A one-dimensional atom A₂BC with contact forces

The real line holds two bosons A of mass 3 and charge −1, one particle B of mass 4 and charge 1 and a fixed centre C of charge 4. H = Σpᵢ²/2mᵢ + Σgᵢⱼδ(xᵢ − xⱼ) over six pairs (ħ = 1), with the charges' products g(AA) = 1, g(AB) = −1, g(AC) = −4 and g(BC) = 4. Is A₂BC stable, and where is the bottom E of its spectrum?

Decimal bounds are rounded outwards (lower ones down, upper ones up). Percentages come from the printed bounds.

A pair of reduced mass μ has the cusp exp(−κ|x|), with κ = −μg: κ(AA) = −1 × 3/2 = −3/2, κ(AB) = 1 × 12/7 = 12/7, κ(AC) = 4 × 3 = 12 and κ(BC) = −4 × 4 = −16. So AB is bound at −½ × 12/7 × 1 = −6/7 and AC is bound at −½ × 12 × 4 = −24.

Share each particle's kinetic energy equally among its attractive pairs (two for A, two for B), which then have reduced masses μ(AB) = 24/7 and μ(AC) = 6. Dropping the AA and BC repulsion leaves E ≥ −Σμg²/2 = −696/7 ≥ −99.4286.

Barta: E is at least the least Hψ/ψ of any positive ψ. The product ψ of the six cusps cancels every δ, and decays in each gap at the rate a = Σκ of the pairs spanning it. With vᵢ = −∂ᵢ ln ψ/mᵢ, the six orderings up to reflection have
ordering | a | v | Hψ/ψ = −Σ½mv²
AABC | 171/14, 192/7, 8 | −57/14, −71/14, 34/7, 0 | −9747/392 − 15123/392 − 2312/49 = −21683/196
AACB | 171/14, 192/7, −88/7 | −57/14, −71/14, 0, −22/7 | −9747/392 − 15123/392 − 968/49 = −16307/196
ABAC | 171/14, −53/14, 8 | −57/14, 4, −55/14, 0 | −9747/392 − 32 − 9075/392 = −15683/196
ABCA | 171/14, −53/14, 171/14 | −57/14, 4, 0, 57/14 | −9747/392 − 32 − 9747/392 = −16019/196
ACAB | 171/14, −53/14, −88/7 | −57/14, 0, 41/14, −22/7 | −9747/392 − 5043/392 − 968/49 = −11267/196
BAAC | −88/7, −53/14, 8 | 22/7, −41/14, −55/14, 0 | −968/49 − 5043/392 − 9075/392 = −10931/196
The least value, in AABC, proves E ≥ −21683/196 ≥ −110.6276. The rate between B and A₂C is −88/7, so ψ is not normalizable and is no trial state.

The v need not be a gradient. Squaring ∂ᵢ + mᵢvᵢ proves E ≥ −max Σ½mv² whenever the separation speeds of two neighbours, before and after their exchange, add up to at least −2g: −2 for AA, 2 for AB, 8 for AC and −8 for BC. The centre C keeps v = 0. The optimum rounds to this, with v reversed and negated in mirror images.
ordering | v | Σ½mv²
AABC | −1.9, −2.9, 3.6, 0 | 43.95
AACB | −3.29, −4.29, 0, 0 | 43.8423
ABAC | −3.52, 0.41, −4.09, 0 | 44.01395
ABCA | −2.82, 2.12, 0, 3.91 | 43.84955
ACAB | −3.84, 0, 3.71, 0.77 | 43.95035
BAAC | −1.23, −3.16, −4.16, 0 | 43.9626
In ACAB, for instance, AC has 3.84 + 4.16 = 8 with CAAB, CA has 3.71 + 4.29 = 8 with AACB and AB has −2.94 + 4.94 = 2 with ACBA. Hence E ≥ −44.01395.

For an upper bound, let the rate in a gap depend freely on the two groups that it separates: a = 10.8 for A–ABC, 0.01 for B–A₂C, 23.5 for C–A₂B, 23.5 for A₂–BC and 10.8 for AB–AC.
ordering | probability | v | Σ½mv² | contacts Σga
AABC | 0.0001 | −3.6, −127/30, 0, 0 | 46.32 | 10.8 − 23.5 + 94 = 81.3
AACB | 0.2393 | −3.6, −127/30, 0, 0.0025 | 46.32 | 10.8 − 94 + 0.04 = −83.16
ABAC | 0.0002 | −3.6, 0, −127/30, 0 | 46.32 | −10.8 − 10.8 − 94 = −115.6
ABCA | 0.0005 | −3.6, 0, 0, 3.6 | 38.88 | −10.8 + 43.2 − 43.2 = −10.8
ACAB | 0.5206 | −3.6, 0, 1079/300, 0.0025 | 38.84 | −43.2 − 43.2 − 0.01 = −86.41
BAAC | 0.2393 | −0.0025, −1079/300, −127/30, 0 | 46.29 | −0.01 + 10.8 − 94 = −83.21
The unrounded entries give E ≤ −42.4033, and sums of 3, 8 and 24 such functions, with identical particles told apart and then symmetrized, give −42.4281, −42.4483 and −42.4725 (1.4 s).

Against E ≤ −42.4725, relative gaps are 134% for shared kinetic energy, 160% for Barta and 3.4% for the unrounded v, whose bound is −43.9190 (70 ms). Dropping the AA repulsion lowers that to −49.233. Dropping the BC repulsion lowers that to −47.627.

The same bound on the fragments gives thresholds of at least −42.5634 for B + A₂C, −174/7 for AB + AC, at least −24.4003 for A + ABC, at least −1.4561 for C + A₂B and 0 for A₂ + BC. The upper bound is not below the value for B + A₂C, so stability is left open.